Band minimum with Rashba spin–orbit coupling, in a hexagonal lattice with plane group p31m

A spin-½ particle in the infinite plane has H = p² + 0.6 p₁σy − 0.6 p₂σx + V, where p₁ and p₂ are the components of −i∇ along ∇x and across it (on the side of ∇y), and

V = −0.2 C₁ + 0.1 C₂
C₁ = cos x + cos y + cos(x − y)
C₂ = sin(2x − y) − sin(x − 2y) − sin(x + y)

The coordinates are the phases bᵢ·r of the cell's reciprocal basis, so ∇² = ∂x² + ∂x∂y + ∂y², with energies in units of ħ²b₁²/2m. Reciprocal vectors G = (h, j) have integer entries, and |G|² = h² + hj + j². Bound its least energy E₁ over all Bloch vectors.

Bounds are rounded outwards (lower ones down, upper ones up), and squared distances are rounded up. Percentages come from the printed numbers.

Term by term V ≥ −(0.2×3 + 0.1×3) = −0.9, and subdividing the cell proves V ≥ v = −0.601. First bound E₀, the least energy of p² + V, whose eigenfunction is positive and so fully symmetric.

function | t = p² | mean square
f₁ = 1 | 0 | 1
f₂ = cos x + cos y + cos(x − y) | 1 | 3/2
f₃ = cos(2x − y) + cos(x − 2y) + cos(x + y) | 3 | 3/2
f₄ = sin(2x − y) − sin(x − 2y) − sin(x + y) | 3 | 3/2
f₅ = cos 2x + cos 2y + cos(2x − 2y) | 4 | 3/2
f₆ = sin(3x − 2y) + sin(3x − y) − sin(2x − 3y) − sin(2x + y) − sin(x − 3y) − sin(x + 2y) | 7 | 3

C₁f₁ = f₂
C₂f₁ = f₄
Vf₁ = −0.2 f₂ + 0.1 f₄
C₁f₂ = (3/2) f₁ + f₂ + f₃ + (1/2) f₅
C₂f₂ = (1/2) f₆
Vf₂ = −0.3 f₁ − 0.2 f₂ − 0.2 f₃ − 0.1 f₅ + 0.05 f₆

Orthogonal to f₁ and f₂, p² + V ≥ t + v ≥ 3 − 0.601 = 2.399. So E = −0.077 is a lower bound if the Schur complement of p² + V − E on f₁ and f₂ is nonnegative. Each other function lowers that by at most the product of its couplings over t + v − E, which leaves [[a, b], [b, c]], with
a = 0.077 − 0.015/2.476 ≥ 0.0709
c = 1.3155 − 0.06/2.476 − 0.015/3.476 − 0.0075/6.476 ≥ 1.2857
b = −0.3
As a > 0 and ac ≥ b², E₀ ≥ −0.077. From above, f₁ + u f₂ has energy (−0.6 u + 1.2 u²)/(1 + 1.5 u²), and u = 0.23 gives E₀ ≤ −0.069. More functions give −0.0748 ≤ E₀ ≤ −0.0747.

Without V the least energy is min [p² − 0.6 |p|] = −0.09, so E₁ ≥ −0.691. Multiplying the minimizing spinor plane wave by that eigenfunction gives E₁ ≤ E₀ − 0.09 ≤ −0.164. Completing squares, H = (p₁ + 0.3σy)² + (p₂ − 0.3σx)² − 0.18 + V. A gauge field, even a matrix one, can't bring the kinetic energy below that of the spinor's modulus, so this diamagnetic inequality gives E₁ ≥ E₀ − 0.18 ≥ −0.255. Or give a share s of p² to the spin terms and the rest to V, and add the two parts' least energies. These rows include the best of s = 0.1, 0.2, …, 0.9:

s | spin part ≥ | lattice part ≥ | E₁ ≥
0.3 | −0.300 | −0.110 | −0.410
0.5 | −0.180 | −0.152 | −0.332
0.7 | −0.129 | −0.228 | −0.357

V's symmetries, with the spin turned to match, and time reversal leave 1/12 of the zone, a triangle with corners Γ = (0, 0), M = (1/2, 0) and K = (1/3, 1/3). Keep 74 spinor waves, and use H ≥ p² − 0.6 |p| − 0.601 on the rest, with |p| ≥ |G| − max |k|, in a Schur complement at energy 0.4, to get a lower matrix. Cut the domain into cells, and let μ be the lower matrix's least eigenvalue at k, which is at most the lowest band there. For any point c, μ − |k − c|² is concave in k, so its least value at the corners bounds the whole cell. With rounded entries, eight triangles give E₁ ≥ −0.189:

corners | μ there | c | squared distance to c | least difference
Γ, (1/4, 0), (1/6, 1/6) | −0.119, −0.181, −0.183 | (0.2, 0.09) | 0.067, 0.007, 0.005 | −0.188
(1/6, 1/6), (1/3, 1/12), (1/4, 1/4) | −0.183, −0.179, −0.175 | (0.23, 0.15) | 0.004, 0.009, 0.013 | −0.188
(5/24, 1/12), (7/24, 1/24), (1/6, 1/6) | −0.182, −0.183, −0.183 | (0.23, 0.1) | 0.002, 0.004, 0.005 | −0.188
(1/4, 0), (7/24, 1/24), (5/24, 1/12) | −0.181, −0.183, −0.182 | (0.26, 0.05) | 0.004, 0.001, 0.003 | −0.185
(1/4, 0), M, (1/3, 1/12) | −0.181, −0.156, −0.179 | (0.32, 0) | 0.005, 0.033, 0.009 | −0.189
(1/4, 1/4), (1/3, 1/12), K | −0.175, −0.179, −0.153 | (0.33, 0.16) | 0.008, 0.006, 0.031 | −0.185
(7/24, 1/24), (1/3, 1/12), (1/6, 1/6) | −0.183, −0.179, −0.183 | (0.23, 0.11) | 0.005, 0.009, 0.004 | −0.188
(1/3, 1/12), M, K | −0.179, −0.156, −0.153 | (0.33, 0.16) | 0.006, 0.028, 0.031 | −0.185

Ritz's value at about (0.182, 0.182), found by the bisection below, gives E₁ ≤ −0.183338. The slack is the distance to the best upper bound, as a share of E₀ − E₁ ≈ 0.109. Now bisect the worst cell repeatedly, each half keeping its parent's bound if that is better. Here the corner values and distances aren't rounded.

method | E₁ ≥ | slack | time
diamagnetic | −0.255 | 66% | –
sharing, s = 0.5 | −0.332 | 136% | –
one triangle | −0.220 | 34% | 5 ms
eight triangles | −0.1868 | 3.2% | 52 ms
30 triangles | −0.18381 | 0.43% | 0.2 s
120 triangles | −0.183341 | 0.0028% | 1.0 s

So −0.183341 ≤ E₁ ≤ −0.183338. At Γ the band is at least −0.119, so the minimum isn't there. The spin terms gain between 1.20 and 1.21 times what they do without V. At other couplings:

spin–orbit terms times | E₀ − E₁ | without V | a near-best k
0.5 | [0.026, 0.027] | 0.023 | (0.09, 0.08)
1 | [0.108, 0.109] | 0.090 | (0.18, 0.18)
1.5 | [0.255, 0.256] | 0.203 | (0.30, 0.30)